Is there a gap in a chain of 3 species with biased exchange?

Each site of an infinite chain has the states |0⟩, |1⟩, |2⟩, and H = Σhᵢ, where hᵢ acts on 2 consecutive sites as P₁ + P₂ + P₃ + (1/4)P₄, with orthogonal projectors on
P₁: |01⟩ − 3|10⟩
P₂: 2|02⟩ − 3|20⟩
P₃: 2|12⟩ − 3|21⟩
P₄: |22⟩
Bound Δ, the infimum of the positive spectrum over all finite defects and domain walls between zero-energy states.

All bounds are rounded outwards (lower ones down, upper ones up). The percentage after “at least” comes from the printed bounds, and is rounded down.

The moves conserve the counts N(1) and N(2). Up to period 3, the repeating patterns on which no term acts are 0 and 1.

Upper bounds. H maps a finite defect in such patterns only to other shapes and positions of it, and any positive level among these is at least Δ (z is the Bloch phase per step, tried at ±1). A search of hundreds of defects for low levels gave these examples:
- …000 1 000… only hops, in steps of 1. On it 10H = 10 − 3z − 3z⁻¹. At z = 1 this is 2/5.
- …000 2 000… only hops, in steps of 1. On it 13H = 13 − 6z − 6z⁻¹. At z = 1 this is 1/13.

On 3 sites, h₁+h₂ splits the strings on which it acts into connected classes:
001 010 100 (and 1 more with this spectrum): [[1,−3,0], [−3,10,−3], [0,−3,9]]/10, eigenvalues 0, 7/10, 13/10
002 020 200 (and 1 more with this spectrum): [[4,−6,0], [−6,13,−6], [0,−6,9]]/13, eigenvalues 0, 7/13, 19/13
012 021 102 120 201 210: [[53,−60,−39,0,0,0], [−60,130,0,0,−60,0], [−39,0,157,−60,0,0], [0,0,−60,130,0,−60], [0,−60,0,0,103,−39], [0,0,0,−60,−39,207]]/130, eigenvalues 0, 7/13 (×2), 19/13 (×2), 2
022 202 220 (and 1 more with this spectrum): [[29,−24,0], [−24,52,−24], [0,−24,49]]/52, characteristic polynomial 2704x³ − 6760x² + 4325x − 557, eigenvalues 0.172, 0.770, 1.56
222: 1/2

Lower bounds. Let εₘ be the least nonzero level of m consecutive terms with open ends. Terms more than 1 apart commute, so their products are ≥ 0, and ‖h‖ ≤ 1. Squaring the block and adding its translates, as Knabe did, then gives Δ ≥ (mεₘ − 1)/(m − 1), which no length below makes positive. A semidefinite program also finds a γ for which H² − γH splits into positive m-term pieces and positive distant products, so Δ ≥ γ.
m | largest matrix | εₘ ≥ | in the class of | unknowns in the program | γ | seconds
2 | 6 | 0.1717 | 022 | 4 | 0.0769230 | 0.06
3 | 12 | 0.1372 | 0022 | – | not run | 0.01
4 | 30 | 0.1189 | 00022 | – | not run | 0.03
5 | 90 | 0.1081 | 000022 | – | not run | 0.06
6 | 210 | 0.1011 | 0000022 | – | not run | 0.2

A short certificate, checked exactly, is M = {h₁,h₂} + ΣᵢΣ_P aᵢ(P) g(P) Pᵢ ≥ 0, where h = Σg(P) P:
projector | g | a₁, a₂ | g − Σa
P₁ | 1 | 1/2, 11/26 | 1/13
P₂, P₃ | 1 | 6/13, 6/13 | 1/13
P₄ | 1/4 | −1/3, 79/156 | 1/13
The anticommutators have total weight 1 at distance 1, as in H², and farther terms commute and have products ≥ 0. So the translates of M add up to at most H² − (1/13)H, and Δ ≥ 1/13. On each class of connected states on which a term acts, M is
001 010 100 (and 1 more with this spectrum): [[55,−204,117], [−204,794,−546], [117,−546,585]]/1300, characteristic polynomial x(65000x² − 71700x + 7189), eigenvalues 0, 0.112, 0.992
002 020 200 (and 1 more with this spectrum): [[24,−60,36], [−60,150,−90], [36,−90,54]]/169, eigenvalues 0 (×2), 228/169
012 021 102 120 201 210: [[857,−1356,−1131,468,720,0], [−1356,3000,468,0,−1956,468], [−1131,468,3873,−2604,0,720], [468,0,−2604,3000,468,−3204], [720,−1956,0,468,1691,−1833], [0,468,720,−3204,−1833,6579]]/3380, eigenvalues 0 (×2), 0.00471, 228/169, 1.36, 2.90
022 202 220 (and 1 more with this spectrum): [[3427,−3816,1728], [−3816,7200,−5256], [1728,−5256,4724]]/8112, eigenvalues 0.00387, 0.275, 1.61
222: 35/208

The certificate meets the last defect's level, so Δ = 1/13 exactly. The level ε₆ exceeds Δ by at least 31%.